# A lower bound that keeps the on-site repulsion, by freezing one spin at a time: one Si–N σ bond and one unpaired electron of the radical N[SiH]F with its H4–N–Si–F dihedral at 0°

The radical FH₃NSi (SMILES N[SiH]F), turned about its N–Si bond so that the dihedral H4–N–Si–F is 0° (from 179°). Bond lengths in Å: N–Si 1.71. We keep 3 electrons in 3 atom-centred combinations of ROHF/def2-SVP orbitals of the doublet, and freeze the other 30. They are 1 = sp(N→Si), 2 = sp(Si→N), 3 = sp(Si). Only the Coulomb integrals (pp|qq) are kept, and the mean field of the others is included in h.

H = Σ h_pq E_pq + ½ Σ (pq|rs) (E_pq E_rs − δ_qr E_ps), where E_pq = a†_p↑ a_q↑ + a†_p↓ a_q↓. It is defined by these rounded integrals, in millihartree, with h_pq = h_qp and (pq|rs) = (qp|rs) = (rs|pq). Any others are zero.
h11 = −1589, h22 = −996, h33 = −901, h12 = −360, h13 = −1, h23 = −87
(11|11) = 881, (11|22) = 429, (11|33) = 268, (22|22) = 467, (22|33) = 334, (33|33) = 431

Proved bounds are rounded outwards, gaps and percentages come from the printed bounds, and a number after “at most” is rounded up. Means, estimates and other approximate numbers below are rounded one at a time, so a list of them can miss its exact total in the last digit, and one that shows as zero may just be small.

The aim is to bound the lowest energy E of 3 electrons from below, by an argument whose matrices have only one row for each orbital. Write n1 = E_11, T12 = E_12 + E_21 and so on, and |A|² = A†A.

## A trial state

For an upper bound use a Gutzwiller state ψ. Start from the determinant with these molecular orbitals, given as unnormalized combinations of orbitals 1 to 3:
two electrons in (10, 5, 1)
one up electron in (−2, 1, 10)
Expand it in occupations of the original orbitals, and multiply each term by g_p for every doubly occupied p, with g = (0.7, 1, 0.7).
Summing exactly over its 9 determinants gives, for the occupations and the main hops,
⟨n1⟩ ≈ 1.42, ⟨n2⟩ ≈ 0.60, ⟨n3⟩ ≈ 0.98, ⟨T12⟩ ≈ 1.76, ⟨T23⟩ ≈ 0.36
The one-electron part of H has the mean −4405.097 and the repulsion 1229.496, both rounded up, so E ≤ −3175.6.

## Dropping the fluctuations

Measure the charges from round values near their means, δn = n − (1.4, 0.6, 1), and let W = ½ Σ (pp|qq) δn_p δn_q, summed over all p and q. Then
H − W = −2098.9 − 270.7 n1 − 14.7 n2 − 109.9 n3 − 360 T12 − T13 − 87 T23
Call the matrix of this one-electron operator F. Its eigenvalues, rounded down and checked exactly, are −531.1, −117.5 and 253.1. The Coulomb matrix (pp|qq) is positive definite, so dropping W and filling the lowest levels gives Onsager's bound, E ≥ −2098.9 − 2·531.1 − 117.5 = −3278.6.

That is about 103.0 below the upper bound, and ⟨W⟩ in ψ accounts for 91.1 of it, because hopping keeps the charges fluctuating:
⟨δn1²⟩ ≈ 0.36, ⟨δn2²⟩ ≈ 0.37, ⟨δn3²⟩ ≈ 0.03

## How much on-site repulsion can be kept

The next argument can handle on-site terms ½ u_p δn_p², so take as much of them out of W as leaves the rest a sum of squares. Then Σ u_p c_p² can't exceed Σ (pp|qq) c_p c_q for any charges c that add up to zero. The tightest limits from moving one charge between two orbitals, along with the tightest for each orbital, are
u1 + u2 ≤ 490, u2 + u3 ≤ 230
W is smallest on a pattern of charges near c = (−1, 3, −2), which gives the limit u1 + 9 u2 + 4 u3 ≤ 1298.
Each unit of u_p gains about ½ ⟨δn_p²⟩, and the estimates here use unrounded values. Equal values can go up to about 92, for an estimated gain of 35. By this estimate, it is better to spend where the fluctuation is largest for its coefficient in these limits. Within the limits from every possible c, we maximize a weighted sum of the √(u_p + ū), where ū is the limit for equal values. We try weighting by the fluctuations, and then by how fast each u_p raises the next argument's bound, and keep the u with the higher bound. Tuning numerically gives
u = (448, 0, 208), with an estimated gain of 83.
With these values, the rest of W is smallest on a pattern of charges near c = (−1, 2, −1), which gives the limit u1 + 4 u2 + u3 ≤ 664.
The δn add up to zero, so eliminate δn3 from W′ = W − ½ Σ u_p δn_p² and complete the square in each of the others in turn. The weights are about 60 and 0.58, both positive, so W′ ≥ 0, and dropping it leaves a Hubbard model.

## Freezing one spin at a time

Let z_p = n_p − 1 and s_pσ = 2 a†_pσ a_pσ − 1, which is ±1. Then ½ u_p z_p² = Δ_p (1 + s_p↑ s_p↓), with Δ = u/4. Following Langer and Mattis, give half of this interaction to each spin. The up electrons then move in a potential ±Δ_p that the down electrons set:
K↑ = Σ M_pq (a†_p↑ a_q↑ − ½ δ_pq), with M_pq = f_pq + δ_pq Δ_p s_p↓,
and likewise for K↓. Off the diagonal, f = F. On it, f_pp = F_pp − u_p z̄_p − μ − v_p, where z̄ = z − δn is roughly the mean of z, and μ is a chemical potential, which is tuned, and usually puts zero between the filled and empty eigenvalues of f, or near a half-filled one. The terms v_p z_p are held back to cancel ones that the squares will produce, so v is adjusted to match those, both before and after the squares are rounded. Take
Δ = (112, 0, 52)
z̄ = (0.4, −0.4, 0)
μ = −123
v = (−55.9, 0.3, 2.1)
Then f has the diagonal (−271, 108, 11). The constant gains tr F + Σ Δ + ½ Σ u z̄² + μ Σ z, and becomes −2098.9 − 395.3 + 164 + 35.84 = −2294.36. So
H ≥ K↑ + K↓ − 2294.36 − 55.9 z1 + 0.3 z2 + 2.1 z3

For two vectors χ and φ, let C = Σ χ_p a_p↑ and B = Σ (Mφ)_p a_p↑. The s_p↓ commute with every a_q↑, so B†B + BB† is just |Mφ|², and the terms with six fermion operators cancel between these two squares:
|wC + B|² + |wC† − B†|² = w² |χ|² + |Mφ|² + w ([C†, B] + [B†, C])
If the χ and φ run over dual bases, the commutators add up to 4K↑. Since s² = 1, |Mφ|² = φ·Qφ + 2 Σ Δ_p φ_p (fφ)_p s_p↓, where Q = f² + Δ². So, dividing by 4w and adding the two spins,
K↑ + K↓ ≥ −Σ (w |χ|² + φ·Qφ/w)/2 − Σ r_p z_p, with r_p = Δ_p Σ φ_p (fφ)_p/w,
where the unlabelled sums run over the basis, and each member has its own w > 0. Call the first sum the cost. The lower triangle of Q, rounded, is
1: 215586
2: 58767, 148833
3: 31580, −9993, 10395

## Choosing the basis

The simplest choice makes χ = φ each orbital in turn, with w = √Q_pp. The cost is then about 464 + 386 + 102 = 952, which would give about −3246 if the terms in z still cancelled. That wastes the off-diagonal part of Q. Replacing the basis vector φ⁽ᵏ⁾ by φ⁽ᵏ⁾ − x φ⁽ʲ⁾, and χ⁽ʲ⁾ by χ⁽ʲ⁾ + x χ⁽ᵏ⁾, keeps the bases dual. To second order it is best at x = Q_jk/(w_j (w_j + w_k)), where it gains Q_jk²/(2 w_j w_k (w_j + w_k)). These are the pairs with a Q_jk that is not rounded to zero, or the twelve largest if there are more, worked out from the unrounded Q.

| j, k | x | estimated gain |
| --- | --- | --- |
| 1, 2 | 0.15 | 11.3 |
| 1, 3 | 0.12 | 18.6 |
| 2, 3 | −0.05 | 2.6 |

No basis can bring the cost below the trace of √Q, which is about 903. That is reached when Σ w χχᵀ = √Q, so take the χ from completing squares in √Q, which to first order gives the x above. We choose the basis before the last adjustment of v, and so with a Q slightly different from the one shown. The dual vectors φ form a triangular matrix. Round it to one decimal, move entries below its diagonal by 0.1 where that lowers the cost, and drop those that gain almost nothing. The χ are then the exact duals of the φ, and are shown rounded. Each w is near √(φ·Qφ/|χ|²), and each cost (w |χ|² + φ·Qφ/w)/2 is rounded up.

| φ | χ | φ·Qφ | w | cost |
| --- | --- | --- | --- | --- |
| (1, 0, 0) | (1, 0.2, 0.18) | 215586 | 449 | 480.9 |
| (−0.2, 1, 0) | (0, 1, −0.1) | 133950 | 364 | 367.9 |
| (−0.2, 0.1, 1) | (0, 0, 1) | 3525 | 59 | 59.4 |

They give r ≈ (−55.3, 0.0, 2.2). Since |z_p| ≤ 1, what is left of Σ (v_p − r_p) z_p is at least −1. Hence
E ≥ −2294.36 − 480.9 − 367.9 − 59.4 − 1 = −3203.56
which closes 73% of the gap between Onsager's bound and the upper bound.

## Where the slack is

The lower bound is at most 28.0 below the upper bound. Evaluating each nonnegative part in ψ shows where that slack lies.

| part | slack |
| --- | --- |
| W′, the repulsion that was dropped | 8.1 |
| the squares of the first row | 7.8 |
| the squares of the second row | 4.3 |
| the squares of the third row | 6.9 |
| rounding, and the leftover terms in z | 0.8 |
| rounding of the total and of the rows above | 0.1 |

## Result

So, rounding outwards, −3203.6 ≤ E ≤ −3175.6 is proved for this Hamiltonian. The window is 28.0 millihartree wide. Diagonalizing in floating point gives E ≈ −3175.9, which isn't part of the proof.